Ground-state bootstrap of a tetrahedron of quartic oscillators

On the whole of ℝ⁴, with ħ = 1, H = ½(p_x² + p_y² + p_z² + p_w²) + V and
  V = 0.5(x² + y² + z² + w²) + 0.5(x⁴ + y⁴ + z⁴ + w⁴) + 0.25[(x − w)⁴ + (x − y)⁴ + (x − z)⁴ + (y − w)⁴ + (y − z)⁴ + (z − w)⁴].
Bound the ground energy E₀ on both sides.

Bounds, including derived ones, are rounded outwards (lower ones down, upper ones up). Widths, growth factors and percentages come from the printed numbers, and keep two significant digits.

Expanded, V = 1.25x⁴ − x³y − x³z − x³w + 1.5x²y² + 1.5x²z² + 1.5x²w² − xy³ − xz³ − xw³ + 1.25y⁴ − y³z − y³w + 1.5y²z² + 1.5y²w² − yz³ − yw³ + 1.25z⁴ − z³w + 1.5z²w² − zw³ + 1.25w⁴ + 0.5x² + 0.5y² + 0.5z² + 0.5w². The ground state is invariant under (x, y, z, w) → (−x, −y, −z, −w), (z, w) → (w, z), (y, z) → (z, y) and (x, y) → (y, x). The partial derivatives of V are
  V_x = 5x³ − 3x²y − 3x²z − 3x²w + 3xy² + 3xz² + 3xw² − y³ − z³ − w³ + x
  V_y = −x³ + 3x²y − 3xy² + 5y³ − 3y²z − 3y²w + 3yz² + 3yw² − z³ − w³ + y
  V_z = −x³ + 3x²z − 3xz² − y³ + 3y²z − 3yz² + 5z³ − 3z²w + 3zw² − w³ + z
  V_w = −x³ + 3x²w − 3xw² − y³ + 3y²w − 3yw² − z³ + 3z²w − 3zw² + 5w³ + w
Stationarity, ⟨[H, O]⟩ = 0, gives
  O = xp_x: ⟨p_x²⟩ = 5⟨x⁴⟩ − 3⟨x³y⟩ − 3⟨x³z⟩ − 3⟨x³w⟩ + 3⟨x²y²⟩ + 3⟨x²z²⟩ + 3⟨x²w²⟩ − ⟨xy³⟩ − ⟨xz³⟩ − ⟨xw³⟩ + ⟨x²⟩
So E₀ = ⟨ε⟩, with ε = 3.75x⁴ − 3x³y − 3x³z − 3x³w + 4.5x²y² + 4.5x²z² + 4.5x²w² − 3xy³ − 3xz³ − 3xw³ + 3.75y⁴ − 3y³z − 3y³w + 4.5y²z² + 4.5y²w² − 3yz³ − 3yw³ + 3.75z⁴ − 3z³w + 4.5z²w² − 3zw³ + 3.75w⁴ + x² + y² + z² + w².

Every state has ⟨O†O⟩ ≥ 0, and the ground state also has ⟨O†[H, O]⟩ ≥ 0, as O cannot lower its energy. For O = ∂_x + W, with a polynomial W, these are ⟨P⟩ ≥ 0 and ⟨N⟩ ≥ 0, where
  P = xV_x + W² − W_x, N = ½V_xx − 2WV_x + 0.5|∇W|², and likewise in the other variables.

From below:
  O = ∂_x + 2x − 0.2y − 0.2z − 0.2w: P₁ = 5x⁴ − 3x³y − 3x³z − 3x³w + 3x²y² + 3x²z² + 3x²w² − xy³ − xz³ − xw³ + 5x² − 0.8xy − 0.8xz − 0.8xw + 0.04y² + 0.08yz + 0.08yw + 0.04z² + 0.08zw + 0.04w² − 2
  O = ∂_y − 0.2x + 2y − 0.2z − 0.2w: P₂ = −x³y + 3x²y² − 3xy³ + 5y⁴ − 3y³z − 3y³w + 3y²z² + 3y²w² − yz³ − yw³ + 0.04x² − 0.8xy + 0.08xz + 0.08xw + 5y² − 0.8yz − 0.8yw + 0.04z² + 0.08zw + 0.04w² − 2
  O = ∂_z − 0.2x − 0.2y + 2z − 0.2w: P₃ = −x³z + 3x²z² − 3xz³ − y³z + 3y²z² − 3yz³ + 5z⁴ − 3z³w + 3z²w² − zw³ + 0.04x² + 0.08xy − 0.8xz + 0.08xw + 0.04y² − 0.8yz + 0.08yw + 5z² − 0.8zw + 0.04w² − 2
  O = ∂_w − 0.2x − 0.2y − 0.2z + 2w: P₄ = −x³w + 3x²w² − 3xw³ − y³w + 3y²w² − 3yw³ − z³w + 3z²w² − 3zw³ + 5w⁴ + 0.04x² + 0.08xy + 0.08xz − 0.8xw + 0.04y² + 0.08yz − 0.8yw + 0.04z² − 0.8zw + 5w² − 2
  ε − 0.5P₁ − 0.5P₂ − 0.5P₃ − 0.5P₄ = 1.25x⁴ − x³y − x³z − x³w + 1.5x²y² + 1.5x²z² + 1.5x²w² − xy³ − xz³ − xw³ + 1.25y⁴ − y³z − y³w + 1.5y²z² + 1.5y²w² − yz³ − yw³ + 1.25z⁴ − z³w + 1.5z²w² − zw³ + 1.25w⁴ − 1.56x² + 0.72xy + 0.72xz + 0.72xw − 1.56y² + 0.72yz + 0.72yw − 1.56z² + 0.72zw − 1.56w² + 4
This is 3.16 plus a sum of squares, whose exact Gram matrix has size 11.
Hence E₀ ≥ 3.16.

From above:
  O = ∂_x + 2.8x − 0.1y − 0.1z − 0.1w: N₅ = −28x⁴ + 17.8x³y + 17.8x³z + 17.8x³w − 17.4x²y² − 1.2x²yz − 1.2x²yw − 17.4x²z² − 1.2x²zw − 17.4x²w² + 6.2xy³ + 0.6xy²z + 0.6xy²w + 0.6xyz² + 0.6xyw² + 6.2xz³ + 0.6xz²w + 0.6xzw² + 6.2xw³ − 0.2y⁴ − 0.2y³z − 0.2y³w − 0.2yz³ − 0.2yw³ − 0.2z⁴ − 0.2z³w − 0.2zw³ − 0.2w⁴ + 1.9x² − 2.8xy − 2.8xz − 2.8xw + 1.5y² + 1.5z² + 1.5w² + 4.435
  O = ∂_y − 0.1x + 2.8y − 0.1z − 0.1w: N₆ = −0.2x⁴ + 6.2x³y − 0.2x³z − 0.2x³w − 17.4x²y² + 0.6x²yz + 0.6x²yw + 17.8xy³ − 1.2xy²z − 1.2xy²w + 0.6xyz² + 0.6xyw² − 0.2xz³ − 0.2xw³ − 28y⁴ + 17.8y³z + 17.8y³w − 17.4y²z² − 1.2y²zw − 17.4y²w² + 6.2yz³ + 0.6yz²w + 0.6yzw² + 6.2yw³ − 0.2z⁴ − 0.2z³w − 0.2zw³ − 0.2w⁴ + 1.5x² − 2.8xy + 1.9y² − 2.8yz − 2.8yw + 1.5z² + 1.5w² + 4.435
  O = ∂_z − 0.1x − 0.1y + 2.8z − 0.1w: N₇ = −0.2x⁴ − 0.2x³y + 6.2x³z − 0.2x³w + 0.6x²yz − 17.4x²z² + 0.6x²zw − 0.2xy³ + 0.6xy²z − 1.2xyz² + 17.8xz³ − 1.2xz²w + 0.6xzw² − 0.2xw³ − 0.2y⁴ + 6.2y³z − 0.2y³w − 17.4y²z² + 0.6y²zw + 17.8yz³ − 1.2yz²w + 0.6yzw² − 0.2yw³ − 28z⁴ + 17.8z³w − 17.4z²w² + 6.2zw³ − 0.2w⁴ + 1.5x² − 2.8xz + 1.5y² − 2.8yz + 1.9z² − 2.8zw + 1.5w² + 4.435
  O = ∂_w − 0.1x − 0.1y − 0.1z + 2.8w: N₈ = −0.2x⁴ − 0.2x³y − 0.2x³z + 6.2x³w + 0.6x²yw + 0.6x²zw − 17.4x²w² − 0.2xy³ + 0.6xy²w − 1.2xyw² − 0.2xz³ + 0.6xz²w − 1.2xzw² + 17.8xw³ − 0.2y⁴ − 0.2y³z + 6.2y³w + 0.6y²zw − 17.4y²w² − 0.2yz³ + 0.6yz²w − 1.2yzw² + 17.8yw³ − 0.2z⁴ + 6.2z³w − 17.4z²w² + 17.8zw³ − 28w⁴ + 1.5x² − 2.8xw + 1.5y² − 2.8yw + 1.5z² − 2.8zw + 1.9w² + 4.435
  −ε − 0.2N₅ − 0.2N₆ − 0.2N₇ − 0.2N₈ = 1.97x⁴ − 1.72x³y − 1.72x³z − 1.72x³w + 2.46x²y² + 2.46x²z² + 2.46x²w² − 1.72xy³ − 1.72xz³ − 1.72xw³ + 1.97y⁴ − 1.72y³z − 1.72y³w + 2.46y²z² + 2.46y²w² − 1.72yz³ − 1.72yw³ + 1.97z⁴ − 1.72z³w + 2.46z²w² − 1.72zw³ + 1.97w⁴ − 2.28x² + 1.12xy + 1.12xz + 1.12xw − 2.28y² + 1.12yz + 1.12yw − 2.28z² + 1.12zw − 2.28w² − 3.548
This is −4.68 plus a sum of squares, whose exact Gram matrix has size 11.
Hence E₀ ≤ 4.68.

Give weight 1 to x, y, z and w and weight 2 to each momentum. Both conditions, for all O up to a total weight, and stationarity, for products of two such O, form a semidefinite program in the moments. Its least and greatest ⟨H⟩ bound E₀, and its duals are checked exactly. The width between the bounds is relative to the zero-point energy, E₀ − min V ≈ 3.73.

constraints | free moments | lower | upper | width | seconds
⟨V⟩ with position moments only | 7 | 0 | none | — | 0.03
weight 2, without ⟨O†[H, O]⟩ ≥ 0 | 7 | 3.19 | none | — | 0.05
weight 2 (19 operators) | 7 | 3.19 | 4.50 | 0.35 | 0.1
weight 3 (55 operators) | 18 | 3.7234 | 3.774 | 0.014 | 0.4
weight 4 (140 operators) | 40 | 3.726459 | 3.72695 | 1.3×10⁻⁴ | 1
weight 5 (316 operators) | 83 | 3.72647334 | 3.72647370 | 9.7×10⁻⁸ | 9

Trial states give E₀ ≤ 3.84 (Hartree product) and E₀ ≤ 3.72647349 (15 oscillator states a variable). The bootstrap's upper bound passes the first at weight 3.

With constraints left out at weight 4, each bound's distance from the opposite end of the best interval, [3.72647334, 3.72647349], grows by the factor in brackets:

restriction | lower | upper
momenta appear in no product | 3.715 (×790) | 4.44 (×1500)
no product of two momenta | 3.72634 (×9.2) | 3.72696 (×1.0)
⟨O†O⟩ only without momenta | 3.31 (×29000) | 3.795 (×140)
⟨O†[H, O]⟩ ≥ 0 only to weight 3, stationarity kept | 3.7234 (×210) | 3.774 (×100)
⟨O†O⟩ only to weight 3 | 3.7238 (×180) | 3.7364 (×21)

The same constraints bound other means. The further columns are uncertified.

mean of | certified at weight 4 | a loose optimum at weight 2, without ⟨O†[H, O]⟩ ≥ 0 | Hartree product state
x² | [0.22796, 0.22810] | 0.2639 | 0.21
xy | [0.03362, 0.03370] | 0.030 | 0 within 10⁻⁴
x⁴ | [0.14779, 0.14794] | 0.09724 | 0.12
p_x² | [1.16612, 1.16633] | 0.98 | 1.21

The loose optimum has ⟨x⁴⟩/⟨x²⟩² = 1.40, while the true ratio is in [2.840, 2.847]. The covariance of x and y is in [0.03362, 0.03370], so they are correlated. A Gaussian with variances 0.21, 0.21, 0.21 and 0.21 gives E₀ ≤ 3.860, above the best upper bound by 3.6% of the zero-point energy.